Magnetization steps of spins 1 on a ring of 18

All 18 sites have spin s = 1. H = Σ J Sᵢ·Sⱼ over 18 bonds:
J = 1 on the path 1–2–…–18, 1–18
Bound the lowest energy E(S) of each total spin. With M the total Sᶻ, which M are provably the ground state's in H − hM?

Bounds on E(S) are rounded outwards (lower ones down, upper ones up). Gaps, steps and percentages come from the printed numbers.

The polarized state has E(18) = 18×1 = 18. A magnon Σ uᵢS⁻ᵢ lowers this by ε if εuᵢ = Σⱼ J sⱼ(uᵢ − uⱼ). Here Σⱼ J sⱼ is 2 on every site, which leads to ε(ε − 1)²(ε − 3)²(ε − 4)(ε³ − 6ε² + 9ε − 1)²(ε³ − 6ε² + 9ε − 3)² = 0. The largest ε is 4. With each spin split into 2s spins 1/2, magnons are bosons whose hard cores and SᶻSᶻ repulsion (J > 0) only raise the energy, so E(18 − k) ≥ 18 − 4k, and ε is the saturation field. A mode with this ε has u = 1 on {1,3,5,7,9,11,13,15,17} and −1 on {2,4,6,8,10,12,14,16,18}.

For S = 5, split H − 2M into solvable pieces and their symmetry images, whose minima add up to a lower bound. S(A) sums the spins on the sites A, and a ⊗ b → c gives the sizes of two spins and of their sum. M′ is a piece's own M:
  S₁·S₂ − M′ is least at 1 ⊗ 1 → 0: −2 − 1×0 = −2 [18 images]
The pieces' fields total 2×1 = 2 on every site. The sum is −18×2 = −36, so at M = S, E(S) ≥ −36 + 2S.

A moment bound minimizes ⟨H⟩ requiring only ⟨O†O⟩ ≥ 0 for spin polynomials O of a given degree (at degree 3, scalars and vectors on connected sites), and that S² acts as S(S+1) in the moments used. From degree 2 it also uses two facts about a sector's lowest state: ⟨[H, Sᵢ·Sⱼ×Sₖ]⟩ = 0, and ⟨[O, [H, O]]⟩ ≥ 0 for O = Σ c Sᵢ·Sⱼ. At S = 5 the sizes are 9 (<0.1 s), 398 (1 s) and 547 (1 s) moments. Certified bounds on E(S), with the pieces retuned for each S:
S | multiplets | magnons ≥ | pieces ≥ | degree 1 ≥ | degree 2 ≥ | degree 3 ≥ | trial ≤
17 | 17 | 14.000 | 14.000 | −2.001 | 13.620 | 13.967 | 14.000
16 | 153 | 10.000 | 10.000 | −5.778 | 9.462 | 9.960 | 10.061
15 | 951 | 6.000 | 6.000 | −9.334 | 5.526 | 6.040 | 6.240
14 | 4539 | 2.000 | 2.000 | −12.667 | 1.814 | 2.322 | 2.587
13 | 17,595 | −2.000 | −2.000 | −15.778 | −1.673 | −1.174 | −0.864
12 | 57,324 | −6.000 | −6.000 | −18.667 | −4.936 | −4.442 | −4.094
11 | 160,548 | −10.000 | −10.000 | −21.334 | −7.972 | −7.480 | −7.103
10 | 392,598 | −14.000 | −14.000 | −23.778 | −10.780 | −10.298 | −9.895
9 | 847,382 | −18.000 | −18.000 | −26.001 | −13.358 | −12.895 | −12.474
8 | 1,626,322 | −22.000 | −20.000 | −28.001 | −15.704 | −15.266 | −14.839
7 | 2,787,966 | −26.000 | −22.000 | −29.778 | −17.815 | −17.410 | −16.985
6 | 4,276,350 | −30.000 | −24.000 | −31.334 | −19.689 | −19.323 | −18.905
5 | 5,860,206 | −34.000 | −26.000 | −32.667 | −21.319 | −20.998 | −20.590
4 | 7,131,024 | −38.000 | −27.000 | −33.778 | −22.700 | −22.426 | −22.030
3 | 7,596,144 | −42.000 | −27.000 | −34.667 | −23.819 | −23.594 | −23.217
2 | 6,857,307 | −46.000 | −27.000 | −35.334 | −24.663 | −24.480 | −24.144
1 | 4,805,595 | −50.000 | −27.000 | −35.778 | −25.212 | −25.058 | −24.810
0 | 1,730,787 | −54.000 | −27.000 | −36.001 | −25.461 | −25.315 | −25.242

Relative to the spectrum's width, about 18 + 25.242 = 43.242, the worst gaps to the trial energies are 67% for magnons (at S = 0), 13% for pieces (at S = 9), 37% for degree 1 (at S = 17), 2.0% for degree 2 (at S = 10) and 0.99% for degree 3 (at S = 8).

M = S is lowest wherever its trial energy − hS is below the lower bound − hS′ of every other spin S′. That proves these steps below saturation:
  M = 0 between h = 0 and −25.058 + 25.242 = 0.184
This, at M = 0, spans 4.6% of the saturation field. The table leaves M = 1, 2, 3, 4, 5, 6, 7, 8, 9, 10, 11, 12, 13, 14, 15, 16 and 17 undecided. The graph is bipartite, so Lieb–Mattis gives S = 0 at h = 0 without any numerics.